Weighted cluster bounds for the Hubbard model of poly(2,5-thiazolylene vinylene)

An infinite chain of C5H3NS units is modelled by one π orbital on each of the sites A, C, D, F, G (carbon); B (imine nitrogen); E (sulfur). Each cell's bonds, with the far end's cell offset in brackets, are of eight types:
  α: A–B, with t = 2.6
  β: C–D, with t = 2.6
  γ: F–G, with t = 2.6
  δ: B–C, with t = 2.2
  ζ: D–F, with t = 2.2
  θ: G–A(1), with t = 2.2
  ι: A–E, with t = 1.7
  ν: D–E, with t = 1.7
Coordination numbers are 3 for A and D, and 2 for B, C, E, F and G.

  H = −Σ_bonds t T_ij + Σ_sites [(U/2) q_i² + ε q_i],

with T_ij = Σ_σ (c†_iσ c_jσ + h.c.) and q_i = n_i − Z_i. Here U = 5; ε = 0, Z = 1 on A, C, D, F and G; ε = −1.2, Z = 1 on B; ε = 0, Z = 2 on E. Energies are in eV. There are n = 8/7 electrons per site, or 8 per cell, and e is the ground-state energy per site. How well do clusters of 2 to 7 sites, and stars, bound e from below?

Bounds are rounded outwards (lower ones down, upper ones up), and levels are rounded down unless marked “about”. Unless stated otherwise, gaps and percentages come from the printed numbers.

Single bonds. Sharing each site's terms equally among its bonds writes H − μ Σ q_i, with μ = 3, as a sum of two-site operators h.
  α, 1 per cell (1 = A, 2 = B): h = −2.6 T_12 + (5/6) q_1² + 1.25 q_2² − q_1 − 2.1 q_2. Its lowest level, with two electrons, is −4.3382.
  β, 1 per cell (1 = C, 2 = D): h = −2.6 T_12 + 1.25 q_1² + (5/6) q_2² − 1.5 q_1 − q_2. Its lowest level, with two electrons, is −4.2775.
  γ, 1 per cell (1 = F, 2 = G): h = −2.6 T_12 + 1.25(q_1² + q_2²) − 1.5(q_1 + q_2). Its lowest level, with two electrons, is −4.0982.
  δ, 1 per cell (1 = B, 2 = C): h = −2.2 T_12 + 1.25(q_1² + q_2²) − 2.1 q_1 − 1.5 q_2. Its lowest level, with two electrons, is −3.3466.
  ζ, 1 per cell (1 = D, 2 = F): h = −2.2 T_12 + (5/6) q_1² + 1.25 q_2² − q_1 − 1.5 q_2. Its lowest level, with two electrons, is −3.4973.
  θ, 1 per cell (1 = G, 2 = A): h = −2.2 T_12 + 1.25 q_1² + (5/6) q_2² − 1.5 q_1 − q_2. Its lowest level, with two electrons, is −3.4973.
  ι, 1 per cell (1 = A, 2 = E): h = −1.7 T_12 + (5/6) q_1² + 1.25 q_2² − q_1 − 1.5 q_2. Its lowest level, with three electrons, is −0.8434.
  ν, 1 per cell (1 = D, 2 = E): the same h as ι.
A cell has ⟨Σ q_i⟩ = 0, so e ≥ [−4.3382 − 4.2775 − 4.0982 − 3.3466 − 3.4973 − 3.4973 − 0.8434 − 0.8434]/7 ≥ −3.5346.

Stars. Give each site its own terms and half of each of its bonds. Its neighbours then enter through a single orbital 2, with hopping ½√(Σt²).
  A: Σt² = 2.6² + 2.2² + 1.7², so h = −√3.6225 T_12 + 2.5 q_1², with lowest level −2.7566 at N = 2.
  B: Σt² = 2.6² + 2.2², so h = −√2.9 T_12 + 2.5 q_1² − 1.2 q_1, with lowest level −2.4755 at N = 2.
  C: Σt² = 2.6² + 2.2², so h = −√2.9 T_12 + 2.5 q_1², with lowest level 1.25 − 0.45√65 ≥ −2.3781 at N = 2.
  D: Σt² = 2.6² + 2.2² + 1.7², so h = −√3.6225 T_12 + 2.5 q_1², with lowest level −2.7566 at N = 2.
  E: Σt² = 2 × 1.7², so h = −√1.445 T_12 + 2.5 q_1², with lowest level −0.9169 at N = 2.
  F: Σt² = 2.6² + 2.2², so h = −√2.9 T_12 + 2.5 q_1², with lowest level 1.25 − 0.45√65 ≥ −2.3781 at N = 2.
  G: Σt² = 2.6² + 2.2², so h = −√2.9 T_12 + 2.5 q_1², with lowest level 1.25 − 0.45√65 ≥ −2.3781 at N = 2.
So e ≥ [−2.7566 − 2.4755 − 2.3781 − 2.7566 − 0.9169 − 2.3781 − 2.3781]/7 ≥ −2.2915.

Upper bounds come from trial states. Uncorrelated sites, filled at random so as to minimize just the on-site terms, have energy 0. A Hartree–Fock state (local spins up to 0.08, hardly any net spin) gives e ≤ −1.7997. Matrix-product states of bond dimension 16, 40 and 100 give e ≤ −1.9462, −1.9538 and −1.9542. A gap is the distance from a lower bound to −1.9542, relative to the energy 1.9542 gained over the uncorrelated sites.

Anderson's clusters. Averaging a ground state over the lattice's symmetries keeps its energy and gives equivalent terms equal means. So if a cluster operator h has the same total coefficient, for each type of term, as one cell of H − μ Σ q_i, then 7e = ⟨h⟩, which is at least the lowest level λ of h over all sectors of particle number and Sᶻ. Each bound has its own best μ, and a cluster's means refer to a mixture of the lowest states of h with the right density. Several clusters (I, II, …) may share h, and then their λ add. In equal sharing, each of them counts once for every symmetric copy that it has per cell. The table gives the lower bound on e when each total is shared equally, and when the shares are optimized. Sites are named by position, so B1 is site B of cell 1.
row | sites | shape | bonds | largest sector | equal weights | optimized | gap | seconds
(a) | A0 B0 C0; C0 D0 F0; F0 G0 A1; A0 D0 E0 | path; path; path; path | 1α 1δ; 1β 1ζ; 1γ 1θ; 1ι 1ν | 9 | −2.4719 | −2.4332 | 25% | 0.2
(b) | C0 D0 E0 F0; G0 A1 B1 E1; A0 B0 C0 D0; D0 F0 G0 A1 | star; star; path; path | 1β 1ζ 1ν; 1α 1θ 1ι; 1α 1β 1δ; 1γ 1ζ 1θ | 36 | −2.3714 | −2.2478 | 15% | 0.3
(c) | A0 B0 C0 D0 E0; C0 D0 F0 G0 A1; F0 G0 A1 B1 E1 | 5-ring; path; tree | 1α 1β 1δ 1ι 1ν; 1β 1γ 1ζ 1θ; 1α 1γ 1θ 1ι | 100 | −2.3631 | −2.1842 | 12% | 0.7
(d) | A0 B0 C0 D0 E0 F0; D0 F0 G0 A1 B1 E1 | 5-ring, one dangling site; tree | 1α 1β 1δ 1ζ 1ι 1ν; 1α 1γ 1ζ 1θ 1ι | 400 | −2.1665 | −2.0577 | 5.3% | 0.8
(e) | G0 A1 B1 C1 D1 E1 F1; A0 B0 C0 D0 F0 G0 A1 | 5-ring, two dangling sites; path | 1α 1β 1δ 1ζ 1θ 1ι 1ν; 1α 1β 1γ 1δ 1ζ 1θ | 1225 | −2.1753 | −2.0566 | 5.2% | 3
(f) | G0 A1 B1 C1 D1 E1 F1; B0 C0 D0 E0 F0 G0 A1 | 5-ring, two dangling sites; tree | 1α 1β 1δ 1ζ 1θ 1ι 1ν; 1β 1γ 1δ 1ζ 1θ 1ν | 1225 | −2.2064 | −2.0449 | 4.6% | 3
With equal weights (e) and (f) each lose to some smaller cluster. Optimized, (d) with 6 sites beats every equal-weight row.

Number the sites as listed, from 1. Row (d) has bonds α 12, β 34, δ 23, ζ 46, ι 15, ν 45 in I and α 45, γ 23, ζ 12, θ 34, ι 46 in II. In its certificate, at μ = 0.19, h is the sum over rows of the coefficient times the average of the operators.
operators | equal share | mean at equal shares (uncertified) | optimized coefficient, rounded
T_ij on α bonds, total −2.6:
  I: T_12 | 1/2 | 1.36 | −1.31
  II: T_45 | 1/2 | 1.43 | −1.29
T_ij on ζ bonds, total −2.2:
  I: T_46 | 1/2 | 0.68 | −1.17
  II: T_12 | 1/2 | 0.84 | −1.03
T_ij on ι bonds, total −1.7:
  I: T_15 | 1/2 | 0.91 | −0.99
  II: T_46 | 1/2 | 0.55 | −0.71
q_i² on A, total 2.5:
  I: q_1² | 1/2 | 0.35 | 0.59
  II: q_4² | 1/2 | 0.38 | 1.91
q_i² on B, total 2.5:
  I: q_2² | 1/2 | 0.41 | 2.11
  II: q_5² | 1/2 | 0.31 | 0.39
q_i² on D, total 2.5:
  I: q_4² | 1/2 | 0.41 | 2.56
  II: q_1² | 1/2 | 0.14 | −0.06
q_i² on E, total 2.5:
  I: q_5² | 1/2 | 0.36 | 2.13
  II: q_6² | 1/2 | 0.08 | 0.37
q_i² on F, total 2.5:
  I: q_6² | 1/2 | 0.11 | −0.08
  II: q_2² | 1/2 | 0.38 | 2.58
q_i on B, total −1.39:
  I: q_2 | 1/2 | 0.18 | −1.22
  II: q_5 | 1/2 | 0.16 | −0.17
q_i on A, total −0.19:
  I: q_1 | 1/2 | 0.06 | −0.2
  II: q_4 | 1/2 | −0.05 | 0.01
q_i on D, total −0.19:
  I: q_4 | 1/2 | 0.04 | −0.21
  II: q_1 | 1/2 | −0.01 | 0.02
q_i on E, total −0.19:
  I: q_5 | 1/2 | −0.33 | −0.58
  II: q_6 | 1/2 | −0.08 | 0.39
q_i on F, total −0.19:
  I: q_6 | 1/2 | 0.03 | −0.02
  II: q_2 | 1/2 | −0.01 | −0.17
The terms that leave no choice add −2.6 T_34 − 2.2 T_23 − 1.7 T_45 + 2.5 q_3² − 0.19 q_3 on I; −2.6 T_23 − 2.2 T_34 + 2.5 q_3² − 0.19 q_3 on II.
With 0, 1, 2, … electrons the lowest levels are about 19.20, 11.20, 4.38, −0.43, −3.97, −6.10, −7.657, −7.653, −7.654, −6.24, −4.25, 0.10, 5.84 on I; 8.52, 2.43, −2.36, −4.56, −6.10, −6.67, −6.750, −6.750, −6.751, −5.51, −3.53, 1.02, 6.82 on II. The proved minima give e ≥ [−7.6569 − 6.7506]/7 ≥ −2.0583. A separate certificate, not shown, has less rounded coefficients, and its own minima over all particle numbers give −2.0577. Equal weights let ⟨T_15⟩ in I exceed ⟨T_46⟩ in II by 0.36, and the optimum brings both to about 0.76.

Reweighting (d) gains 0.1088, or 51% of its gap at equal weights. By the unrounded bounds of separate runs, reweighting only q_i² gives 91% of that gain, only q_i gives 22% and only T_ij gives 9%. Reweighting all but q_i² gives 23%, all but q_i gives 93% and all but T_ij gives 99%.

The gap 0.1035 of (d) splits among the terms of H by the difference of their uncertified means:
term | coefficient per site | mean in the bound | in the best trial state | part of the gap
T_ij on α bonds | −13/35 | 1.3484 | 1.4207 | −0.027
T_ij on β bonds | −13/35 | 1.3239 | 1.4437 | −0.044
T_ij on γ bonds | −13/35 | 1.4553 | 1.5684 | −0.042
T_ij on δ bonds | −11/35 | 1.1724 | 0.9663 | 0.065
T_ij on ζ bonds | −11/35 | 0.9737 | 0.7609 | 0.067
T_ij on θ bonds | −11/35 | 1.0243 | 0.7600 | 0.083
T_ij on ν bonds | −17/70 | 0.7201 | 0.7043 | 0.004
q_i² on C | 5/14 | 0.3639 | 0.3574 | −0.002
q_i² on E | 5/14 | 0.2231 | 0.2407 | 0.006
q_i² on G | 5/14 | 0.3556 | 0.3382 | −0.006
Six smaller terms, not listed, make up 0.0004.

Result: −2.0449 ≤ e ≤ −1.9542 eV, a gap of 4.6%. The lower bound comes from row (f), by a separate certificate that is not shown. The best mean-field energy found, −1.7997, is too high by 0.1545 to 0.2452.